Jaynes–Cummings–Hubbard model on the striped square lattice at filling 1

Each site of the infinite striped square lattice (rows of A sites alternate with rows of B sites) holds any number of photons a, and one two-level atom with lowering operator σ, so that n = a†a + σ†σ counts excitations. An A site (1/2 of all) has 2 AA bonds and 2 AB bonds, and a B site has 2 AB bonds and 2 BB bonds.
H = −Σ_AA K_ij − Σ_AB K_ij − Σ_BB K_ij + Σ u_i, with K_ij = a_i†a_j + h.c. and u = −4σ†σ − 8(a†σ + σ†a), to which B sites add ½n.
Bound e, the lowest energy per site at mean density ⟨n⟩ = 1.

Bounds and percentage ranges are rounded outwards (lower ends down, upper ends up). Gaps and other percentages come from the printed numbers.

Anderson's bound writes H as a sum of overlapping cluster Hamiltonians h, each at least its lowest level. A chemical potential handles the density: replacing u by v = u + 8n shifts e by 8. Each h conserves N = Σ n, so small N can be diagonalized (levels at or near the minimum are rounded down, to certified floors). For the tail of large N, h is bounded by a sum of one-site floors, since ±K_ij ≤ n_i + n_j, and a tangent to the lower polariton, −2 − √(4 + 64n), gives u ≥ −49/6 − (8/3)n before the shift on B.
An AA bond has h = −K₁₂ + ¼(v₁ + v₂). On |σ, σ⟩, |a, σ⟩, |a, a⟩, |aσ, 0⟩, |a², 0⟩ (symmetrized) it is [2, −2√2, 0, 0, 0; −2√2, 3, −2√2, −1, 0; 0, −2√2, 4, 0, −2; 0, −1, 0, 3, −2√2; 0, 0, −2, −2√2, 4]. For N = 0…7 the lowest levels are 0, −1, −1.6411, −1.631, −1.434, −1.131, −0.755, −0.325. For whole n the floor is (1/3)n − 49/24 ≥ 0.33n − 49/24 on each end, so h ≥ 0.33N − 49/12, which is at least −1.4434 from N = 8 on.
An AB bond, from A to B, has h = −K₁₂ + ¼v₁ + ¼v₂. For N = 0…7 the lowest levels are 0, −0.942, −1.5176, −1.446, −1.189, −0.824, −0.387, 0.103. For whole n the floor is (1/3)n − 49/24 ≥ 0.33n − 49/24 on A and (11/24)n − 49/24 ≥ 0.33n − 49/24 on B, so h ≥ 0.33N − 49/12, which is at least −1.4434 from N = 8 on.
A BB bond has h = −K₁₂ + ¼(v₁ + v₂). For N = 0…6 the lowest levels are 0, −0.875, −1.3911, −1.256, −0.934, −0.506, −0.005. For whole n the floor is (11/24)n − 49/24 ≥ 0.44n − 49/24 on each end, so h ≥ 0.44N − 49/12, which is at least −1.0034 from N = 7 on.
So e ≥ −8 + 1/2 × (−1.6411) − 1.5176 + 1/2 × (−1.3911) ≥ −11.034.

Trial states bound e from above. The best Gutzwiller product of one-site states that was found has probabilities P(0), P(1), … ≈ 0.154, 0.667, 0.161, 0.017, 0.001, <0.001, … with |⟨a⟩| = 0.70 and |⟨σ⟩| = 0.43 on A, and 0.203, 0.652, 0.132, 0.012, 0.001, <0.001, … with |⟨a⟩| = 0.67 and |⟨σ⟩| = 0.43 on B. From its unrounded amplitudes, on-site energy −8.6628 and hopping −1.8555 give e ≤ −10.518. Products of clusters of 2 sites, holding 1/2 of the AB bonds, give −10.529. Those of 3 sites, holding 2/3 of the AB bonds, give −10.533.

In the table, a cluster's bonds first have equal weights within a class, each with its share of its ends. Then each u, n and bond gets its own weight. The chemical potential is optimized for every entry. Sectors up to the listed N are certified one by one, on symmetric states, which hold the lowest level by Perron–Frobenius. A star is all the bonds at one site. An asterisk means that the tail's floor is reached, so a higher N could do better. Gaps from the reweighted bounds to −10.533 are relative to T = 1.84, the size of the hopping energy in the cluster product.
clusters | sites | N ≤ | states in the largest sector | e ≥ (equal) | e ≥ (reweighted) | gap | seconds
bonds | 2, 2, 2 | 18 | 72 | −11.034 | −11.033 | 27% | 0.2
4-rings | 4 | 16 | 5520 | −10.784 | −10.784 | 14% | 0.5
stars | 5, 5 | 20 | 59481 | −10.727* | −10.714* | 9.8% | 25

For the stars, leaving the weights of n, of u or of the bonds unoptimized gives −10.716, −10.720 or −10.715. With all weights free, also making equivalent sites agree on every P(n) up to n = 4 gives −10.708. Thus −10.708 ≤ e ≤ −10.533, and the Gutzwiller bound is too high by 0.81% to 11% of T.

With the hopping scaled by s, using reweighted 4-rings:
s | e ≥ | Gutzwiller e ≤
1/4 | −10.035 | −9.996
1/2 | −10.161 | −9.996
3/4 | −10.405 | −10.129
5/4 | −11.275 | −11.033
3/2 | −11.845 | −11.625
2 | −13.139 | −12.954
As e is concave in s, the true hopping energy at s = 1 is at least (−13.139 + 10.533)/1 = −2.606 and at most (−10.533 + 10.161)/0.5 = −0.744.